10 repelling beads joined by 14 springs

Classical beads a to j move in three dimensions. Each of the springs ab, ac, ad, bc, bj, cd, de, ef, fg, fi, gh, gi, hi, hj has the energy r²/2, and each of the 45 pairs of beads adds 1/r, r being their distance. Springs can cross. Enclose the lowest energy E₀.

Bounds are rounded outwards (lower ones down, upper ones up), the best c down, and energies in other dimensions up. Unless stated otherwise, gaps come from the printed bounds.

For any w > 0, 1/r ≥ m(w) − wr²/2 with m = (3/2)w^(1/3), and equality at w = 1/r³. Giving each pair a weight w leaves Σ m(w) plus a quadratic form in the positions, with the matrix Ω = L − L(w), where L is the springs' graph Laplacian and L(w) that of the weights. So Ω ⪰ 0 proves E₀ ≥ Σ m(w).

Equal weights. The degrees are 3, 3, 3, 3, 2, 3, 3, 3, 3, 2, and det(λ − L) = λ(λ − 1)(λ − 2)(λ − 3)(λ − 4)³(λ − 5)(λ² − 5λ + 2). Its lowest nonzero root, 0.4384, must cover the eigenvalue 10w of L(w), so w = 0.04384 and E₀ ≥ 23.80.

Paths. There are 14, 12, 12, 7 pairs at graph distances D = 1, 2, 3, 4. Try w = c/D³. By Cauchy–Schwarz a pair's r² is at most D times the sum of r² along a shortest path, so it loads each spring there by c/D², shared equally among such paths. The loads, divided by c, are
bj de ef hj: 1 + 3/4 + 5/9 + (7/2)/16 = 2.5243
ab ad bc cd fg fi gh hi: 1 + (3/2)/4 + 2/9 + (7/4)/16 = 1.7066
ac gi: 1
Loads up to 1 keep Ω ⪰ 0, so c ≈ 0.3961. The unrounded c gives m ≈ 1.1017, 0.5508, 0.3672, 0.2754 and E₀ ≥ 28.36. Testing Ω directly allows c = 0.4876, for 30.40.

Free weights. E is convex in the Gram matrix of the beads, so its minimum in 9 dimensions is easy to find, and its unrounded distances give the best w, here rounded down.
pairs | D | r | w | m | r in 3D
ab ad bc cd fg fi gh hi | 1 | 1.213 | 0.559 | 1.2356 | 1.21
ac gi | 1 | 0.907 | 1.33 | 1.6496 | 0.91
bj de ef hj | 1 | 1.474 | 0.312 | 1.0174 | 1.47
ae aj ce cj eg ei gj ij | 2 | 2.507 | 0.0634 | 0.5981 | 2.51
bd fh | 2 | 1.904 | 0.144 | 0.7862 | 1.90
bh df | 2 | 2.761 | 0.0475 | 0.5432 | 2.76
af ah bg bi cf ch dg di | 3 | 3.522 | 0.0228 | 0.4253 | 3.52
be dj eh fj | 3 | 2.788 | 0.0461 | 0.5378 | 2.79
ag ai cg ci | 4 | 4.012 | 0.0154 | 0.3732 | 3.96–4.06
bf dh | 4 | 3.354 | 0.0265 | 0.4472 | 3.35
ej | 4 | 2.940 | 0.0393 | 0.5100 | 2.94
Ω has the diagonal 0.349, 1.26, 0.349, 1.26, 0.991, 1.26, 0.349, 1.26, 0.349, 0.991, and exact elimination finds only the positive pivots 0.349, 0.703, 0.04, 0.419, 0.297, 0.159, 0.02, 0.06, 0.003. So E₀ ≥ 33.148. Weights of 14 digits (<0.01 s) give 33.17459, and with the best of 150 descents in 3D,
33.17459 ≤ E₀ ≤ 33.17484.

Relative to the upper bound, the gap is 28% with equal weights, 15% with paths, 8.4% with the best c and 0.00075% with free weights. The relaxed optimum spans 4 dimensions (numerically), with Σx² = 23.3, 7.95, 0.412, 0.412 along its principal axes. The trial has Σx² = 23.3, 7.95, 0.823. Of the gap, from unrounded values, under 0.1% is the quadratic form Ω, and the tangents lose over 99.9%, led by the row of ag (over 99.9%). The best energies found in 1D (40.9335) and in 2D (33.6063) obey the same bound.